The saturation field of the Hubbard model on a chain with four-rings and four sites per cell

Spin-½ electrons move on an infinite one-dimensional lattice with sites A, B, C and D in each cell. Each cell's bonds, with the far end's cell offset in brackets, are of four types:
  α: A–B
  β: A–C, A–C(1)
  γ: C–D
  δ: A–B(1), B–A(1)
Coordination numbers are 5 for A, 3 for B and C, and 1 for D.

  H = −Σ_bonds t T_ij + Σ_sites (U/2) q_i²,

with T_ij = Σ_σ (c†_iσ c_jσ + h.c.) and q_i = n_i − 1. Here t = 1 and U = 4. There is n = 1 electron per site. A field adds −ω times the total Sᶻ. What is the least ω = ω_c at which the state with all spins up is a ground state?

Bounds are rounded outwards (lower ones down, upper ones up), and Lanczos's values of Δ up; a tiny safety margin can shift even round values. Percentages come from the printed bounds.

A lower bound on ω_c. The polarized state cannot hop, and is an eigenstate of H with energy 0 per site. If one flipped spin changes H by Δ, a dilute gas of them wins for ω < −Δ. Apply 3 S⁻_A − 2 S⁻_B − S⁻_C, summed over the cells R with phase exp(ikR) at k = 0. Lanczos's recursion from this state has the diagonal elements 0, 4, 16156/4049, ≈4.0112, ≈3.9947 and squared couplings 108/7, 4049/189, ≈11.844, ≈12.266. Numbers marked ≈ are rounded from exact fractions, which the later steps use. Two vectors give Δ = 2 − √(4 + 108/7) ≤ −2.4077, and further ones −3.4134, −3.6825 and −3.7646.
A larger basis has every configuration, up to translation, that H reaches in a few steps from a flip within one site. With 160 of them, the lowest Δ is about −3.823 at k = 0, −3.712 at π/6, −3.398 at π/3, −2.937 at π/2, −2.457 at 2π/3, −2.187 at 5π/6 and −2.149 at π. At k = 0 the proved bounds are:
steps | configurations | ω_c is at least
1 | 16 | 2.4178
2 | 38 | 3.4240
3 | 66 | 3.7045
4 | 96 | 3.7885
6 | 160 | 3.8226
9 | 256 | 3.8268
12 | 352 | 3.8270
The flip can also fall apart. A hole at k = 0 changes H by at most −1.6502, and a distant down electron at k = 0 by at most −1.6502, so ω_c ≥ 3.3004, which is no better.

An upper bound. Spread the terms of one cell of H − ωSᶻ over equivalent places in a cluster operator h, or in several (I, II, …). The whole is then a positive sum of symmetric copies of these, so if all spins up is lowest in each, it is an exact ground state. The table has the least ω for which this was proved, with each type of term's total shared equally and with the shares optimized. In equal sharing, each of several clusters counts once for every symmetric copy that it has per cell. Sites are named by position, so B1 is site B of cell 1.
row | sites | bonds | equal weights | optimized | excess over 3.827 | seconds
(a) | A0 B0; C0 D0; A0 C0; A0 B1 | 1α; 1γ; 1β; 1δ | 6.001 | 5.480 | 43% | 0.2
(b) | A0 B0 C0; A0 C0 D0; A0 B1 C1 | 1α 1β; 1β 1γ; 1β 1δ | 8.586 | 5.208 | 36% | 0.3
(c) | A0 C0 D0; A0 B0 A1 | 1β 1γ; 1α 1δ | 5.655 | 5.038 | 32% | 0.2
(d) | A0 B0 A1 C1; A0 B0 C0 D0 | 1α 2β 1δ; 1α 1β 1γ | 8.745 | 4.741 | 24% | 0.4
(e) | A0 B0 C0 D0; A0 A1 B1 A2 | 1α 1β 1γ; 1α 2δ | 8.826 | 4.739 | 24% | 0.3
(f) | A0 B0 A1 C1 D1 | 1α 2β 1γ 1δ | 5.091 | 4.734 | 24% | 0.2
(g) | A0 B0 A1 B1 C1 D1 | 2α 2β 1γ 2δ | 4.554 | 4.554 | 19% | 0.5
(h) | A0 A1 B1 C1 D1 A2 | 1α 2β 1γ 2δ | 4.745 | 4.477 | 17% | 0.6
(i) | A0 B0 C0 A1 B1 C1 D1 | 2α 3β 1γ 2δ | 4.697 | 4.481 | 17% | 3
(j) | A0 B0 A1 B1 C1 D1 A2 | 2α 2β 1γ 3δ | 5.030 | 4.349 | 14% | 3

Row (a), with sites numbered from 1 as listed, has bonds α 12 in I, γ 12 in II, β 12 in III and δ 12 in IV. At ω = 5.49, take
  h on I = −T_12 + 1.041 q_1² + 0.346 q_2² − 1.132 Sᶻ_1 − 1.83 Sᶻ_2.
  h on II = −T_12 − 0.007 q_1² + 2 q_2² − 0.44 Sᶻ_1 − 5.49 Sᶻ_2.
  h on III = −2 T_12 − 0.162 q_1² + 2.007 q_2² − 2.095 Sᶻ_1 − 5.05 Sᶻ_2.
  h on IV = −2 T_12 + 1.121 q_1² + 1.654 q_2² − 2.263 Sᶻ_1 − 3.66 Sᶻ_2.
All spins up has −1.481, −2.965, −3.5725 and −2.9615. With Sᶻ lower by ½, 1, 3/2, … the lowest levels exceed that by about 0.42, 0.003, 1.79, 2.96 on I; 0.002, 0.004, 4.41, 5.93 on II; 0.002, 0.005, 4.25, 7.15 on III; 0.78, 0.005, 3.83, 5.92 on IV. So ω_c ≤ 5.49. The table's 5.480 has a separate certificate, not shown, with less rounded coefficients.

Row (b) has bonds α 12, β 13 in I, β 12, γ 23 in II and β 13, δ 12 in III. At ω = 5.21, take
  h on I = −T_12 − 1.308 T_13 + 0.923 q_1² + 0.441 q_2² + 1.622 q_3² − 2.226 Sᶻ_1 − 1.737 Sᶻ_2 − 3.111 Sᶻ_3.
  h on II = −T_23 − 0.008 q_2² + 2 q_3² − 0.001 Sᶻ_1 − 0.451 Sᶻ_2 − 5.21 Sᶻ_3.
  h on III = −0.692 T_13 − 2 T_12 + 1.077 q_1² + 1.559 q_2² + 0.386 q_3² − 2.983 Sᶻ_1 − 3.473 Sᶻ_2 − 1.648 Sᶻ_3.
All spins up has −3.537, −2.831 and −4.052. The levels exceed that by about 0.37, 0.00008, 1.55, 2.37, 5.26, 7.07 on I; 0.0003, 0.0004, 0.0009, 0.001, 4.23, 5.66 on II; 0.48, 0.001, 1.24, 1.84, 5.67, 8.10 on III. So ω_c ≤ 5.21. The table's 5.208 has a separate certificate.

Row (g) has bonds α 12 34, β 15 35, γ 56, δ 14 23. At ω = 4.56, take
  h = −(T_12 + T_34)/2 − 2(T_15 + T_35)/2 − T_56 − 2(T_14 + T_23)/2 + 2(q_1² + q_3²)/2 + 2(q_2² + q_4²)/2 + 2 q_5² + 2 q_6² − 4.56(Sᶻ_1 + Sᶻ_3)/2 − 4.56(Sᶻ_2 + Sᶻ_4)/2 − 4.56 Sᶻ_5 − 4.56 Sᶻ_6.
All spins up has −9.12. The levels exceed that by about 0.34, 0.003, 1.19, 1.58, 3.51, 4.52, 6.60, 7.71, 10.48, 12.04, 15.86, 18.24. So ω_c ≤ 4.56. The table's 4.554 has a separate certificate.

Row (h) has bonds α 23, β 14 24, γ 45, δ 13 36. At ω = 4.48, take
  h = −T_23 − 1.065 T_14 − 0.935 T_24 − T_45 − 1.336 T_13 − 0.664 T_36 + 1.131 q_1² + 0.851 q_2² + 0.018 q_6² + 2 q_3² + 2 q_4² + 2 q_5² − 2.145 Sᶻ_1 − 1.654 Sᶻ_2 − 0.681 Sᶻ_6 − 4.48 Sᶻ_3 − 4.48 Sᶻ_4 − 4.48 Sᶻ_5.
All spins up has −8.96. The levels exceed that by about 0.14, 0.002, 0.39, 0.69, 1.98, 2.26, 5.25, 6.16, 9.78, 11.57, 15.46, 17.92. So ω_c ≤ 4.48. The table's 4.477 has a separate certificate.

Row (j) is best, and equal weights reach only 4.554. Result: 3.827 ≤ ω_c ≤ 4.349. So no larger complex can lie more than 0.522 per flip below the best of the trial states. The upper bound comes from row (j), by a separate certificate that is not shown.